An electron in an island with two mirror planes and 11 facets

In nm, the crystal is cut out by z ≥ 0, x ≤ 2, y ≤ 2, x + y ≤ 3 and y + z ≤ 3, with their images under sign changes of x and y. Bound the lowest eigenvalue λ of the continuum −∇² with hard walls, and the confinement energy 38.1λ/m meV for an effective mass of m = 0.1 electron masses.

Bounds are rounded outwards (lower ones down, upper ones up). Gaps, percentages and energies in meV come from the printed bounds.

facet | copies | corners | area | distance from (0, 0, 1) | copies×area/distance
z = 0 | 1 | (−2, −1, 0), (−1, −2, 0), (1, −2, 0), (2, −1, 0), (2, 1, 0), (1, 2, 0), (−1, 2, 0), (−2, 1, 0) | 14 | 1 | 14
x = 2 | 2 | (2, −1, 0), (2, 1, 0), (2, 1, 2), (2, 0, 3), (2, −1, 2) | 5 | 2 | 5
y = 2 | 2 | (−1, 2, 0), (−1, 2, 1), (1, 2, 1), (1, 2, 0) | 2 | 2 | 2
x + y = 3 | 4 | (2, 1, 0), (1, 2, 0), (1, 2, 1), (2, 1, 2) | 3√2/2 | 3√2/2 | 4
y + z = 3 | 2 | (−1, 2, 1), (−2, 1, 2), (−2, 0, 3), (2, 0, 3), (2, 1, 2), (1, 2, 1) | 7√2 | √2 | 14

The volume is 14/3 + 20/3 + 8/3 + 6 + 28/3 = 88/3, and a ball of that volume has a lower level (Faber–Krahn), so λ ≥ 2.696. A trial state that is constant on scaled copies of the surface gives λ ≤ π²Σ(area/distance)/(3×volume) ≈ π²×39.000/(3×29.333), at most 4.375.

The section at height z has the area S = 14 for 0 ≤ z ≤ 1, 16 − 2z² for 1 ≤ z ≤ 2 and 24 − 8z for 2 ≤ z ≤ 3. By Faber–Krahn in the plane it costs at least V = (2.4048255…)²π/S, so the lowest level of −f″ + Vf is a lower bound. With each slab's least V, integrate −f″ + Vf = 2.77f downwards from f(3) = 0:

down to z | largest S | V ≥ | −f′/f
2.8 | 1.600 | 11.3 | 5.56
2.6 | 3.200 | 5.67 | 2.95
2.4 | 4.800 | 3.78 | 1.99
2.2 | 6.400 | 2.83 | 1.43
2 | 8.000 | 2.27 | 1.03
1.8 | 9.520 | 1.90 | 0.710
1.6 | 10.88 | 1.66 | 0.423
1.4 | 12.08 | 1.50 | 0.152
1.2 | 13.12 | 1.38 | −0.127
1 | 14.00 | 1.29 | −0.441
0.8 | 14.00 | 1.29 | −0.816
0.6 | 14.00 | 1.29 | −1.34
0.4 | 14.00 | 1.29 | −2.26
0.2 | 14.00 | 1.29 | −4.77
0 | 14.00 | 1.29 | −186

With no node, λ ≥ 2.77. Among states even under x → −x and y → −y, Liu's Crouzeix–Raviart bound (10923 faces) puts the first two levels above 3.11 and 6.51. Given the second, Lehmann–Goerisch turns each Ritz upper bound into a lower one, here with polynomials on 75 tetrahedra:

degree | functions | lower | upper | gap/upper | time
2 | 95 | 3.30 | 3.51 | 6.0% | 20 ms
3 | 324 | 3.4014 | 3.4053 | 0.11% | 50 ms
4 | 774 | 3.40325 | 3.40370 | 0.013% | 0.1 s
6 | 2637 | 3.403481 | 3.403519 | 0.0011% | 0.6 s

With 3.403481 ≤ λ ≤ 3.403519, the energy is 1296.72 to 1296.75 meV, of which Faber–Krahn proves 79% and the slices 81%. The lowest level that is odd under x → −x lies in [5.3220, 5.3242], by the same method, so it is 730.94 to 731.80 meV higher. The lowest level that is odd under y → −y lies in [6.3842, 6.3893], by the same method, so it is 1135.6 to 1137.6 meV higher.